63 particles with the Gaussian core exp(−2r²) in a periodic 2D cell

63 identical classical particles lie in a periodic cell of area 63, which is a 60° rhombus. They and their images interact by v(r) = exp(−2r²). Enclose e₀, the least value of the energy per particle e.

Bounds, including the one on the difference from the infinite crystal, are rounded outwards (lower ones down, upper ones up). Gaps come from the printed bounds.

The edges are 8.529, 8.529, and the wave exp(2πik·x) with indices (n₁ n₂) has k² = q/54.56, where q = n₁² + n₂² − n₁n₂. Take Ewald's split v = s + w with w = v and s = 0, as this Gaussian is wide, and let a hat denote the Fourier transform. Then e = b + ½ Σ s(r) + ½ Σ m ŵ(k). The first sum is over a particle's partners and images, averaged over particles, and the second over k ≠ 0, with m = |Σ exp(2πik·x)|²/3969. The constant is b = [ŵ(0) − w(0)]/2 = 0.285398163. Both sums are nonnegative, so e₀ ≥ 0.2853.

A Bravais lattice fits if its reciprocal basis has integer indices with determinant ±63. The best found are:
basis | q | first three r (partners) | ½ Σ m ŵ | e, at most
(3 9) (9 6) | 63, 63 | 1.075 (6), 1.861 (6), 2.149 (6) | 0.01579578 | 0.30119395
(1 8) (8 1) | 57, 57 | 1.022 (4), 1.218 (2), 1.641 (2) | 0.01916 | 0.30456
(7 0) (1 9) | 49, 73 | 0.948 (2), 1.157 (4), 1.77 (4) | 0.02294 | 0.30834
(7 7) (2 −7) | 49, 67 | 0.948 (2), 1.108 (2), 1.218 (2) | 0.02338 | 0.30878
None of 304 numerical descents beats the first.

Following Delsarte and Yudin, move a function g(x) = Σ g_k cos(2πk·x)/63 from the first sum to the second. Both stay nonnegative if g lies below s summed over images and g_k ≥ −ŵ(k), and the bound rises by [g₀ − g(0)]/2. Linear programs find g, and Taylor bounds on boxes prove the inequality. Gaps are relative to the 0.0158 between b and the upper bound. Unused waves have g_k = 0, so their ½ Σ m ŵ is dropped, which is listed for the best trial on the same scale. The relaxed (dual) optimum can give an unused wave an impossible m ≤ −0.002, and the first with k² < 5.5 is named.
q up to | waves | lower bound | gap | dropped | violated | seconds
16 | 60 | no gain | – | 100% | m(5 3) = −0.0092 | 0.04
36 | 126 | no gain | – | 100% | m(8 8) = −0.017 | 0.05
61 | 222 | no gain | – | 100% | m(10 6) = −0.023 | 0.06
121 | 438 | 0.300847 | 2.2% | under 0.1% | m(12 10) = −0.26 | 0.5 (second of two passes)
183 | 672 | 0.30119317 | 0.0049% | under 0.1% | – | 1.8 (second of two passes)
273 | 1002 | 0.30119329 | 0.0042% | under 0.1% | – | 0.8
So 0.30119329 ≤ e₀ ≤ 0.30119395. The smallest gaps also reflect the solver's tolerance, which tightens from row to row.

Some waves of the best certificate, with m averaged over those related by symmetry (uncertified; 0 means zero within the solvers' tolerance):
indices | number | q | k | ŵ | ŵ + g_k | m, relaxed | m, trial
(1 1) | 6 | 1 | 0.135 | 1.43 | 1.29 | 0 | 0
(2 1) | 6 | 3 | 0.234 | 1.20 | 1.06 | 0 | 0
(2 2) | 6 | 4 | 0.271 | 1.09 | 0.965 | 0 | 0
(7 4) | 12 | 37 | 0.824 | 0.0553 | 0.0253 | 0 | 0
(7 5) | 12 | 39 | 0.845 | 0.0461 | 0.0189 | 0 | 0
(7 6) | 12 | 43 | 0.888 | 0.0321 | 0.0101 | 0 | 0
(8 4) | 6 | 48 | 0.938 | 0.0204 | 0.00426 | 0 | 0
(7 7) | 6 | 49 | 0.948 | 0.0187 | 0.00313 | 0 | 0
(8 5) | 12 | 49 | 0.948 | 0.0187 | 0.00340 | 0 | 0
(8 6) | 12 | 52 | 0.976 | 0.0142 | 0.0016 | 0 | 0
(8 7) | 12 | 57 | 1.022 | 0.00906 | 0.00012 | 0 | 0
(9 5) | 12 | 61 | 1.057 | 0.00631 | 1.3×10⁻⁸ | 0 | 0
(9 6) | 12 | 63 | 1.075 | 0.00527 | 0 | 0.50 | 0.50
(8 8) | 6 | 64 | 1.083 | 0.00481 | 6.8×10⁻⁹ | 0 | 0
(9 7) | 12 | 67 | 1.108 | 0.00367 | 0.00011 | 0 | 0
(9 8) | 12 | 73 | 1.157 | 0.00213 | 0.00064 | 0 | 0
(10 5) | 6 | 75 | 1.172 | 0.00178 | 0.00056 | 0 | 0
(10 6) | 12 | 76 | 1.180 | 0.00162 | 0.00067 | 0 | 0
(10 7) | 12 | 79 | 1.203 | 0.00124 | 0.0010 | 0 | 0
(9 9) | 6 | 81 | 1.218 | 0.00103 | 0.0013 | 0 | 0

The infinite triangular crystal has e = 0.301193943. The trial matches that, and nothing in this cell is more than 6.6×10⁻⁷ lower.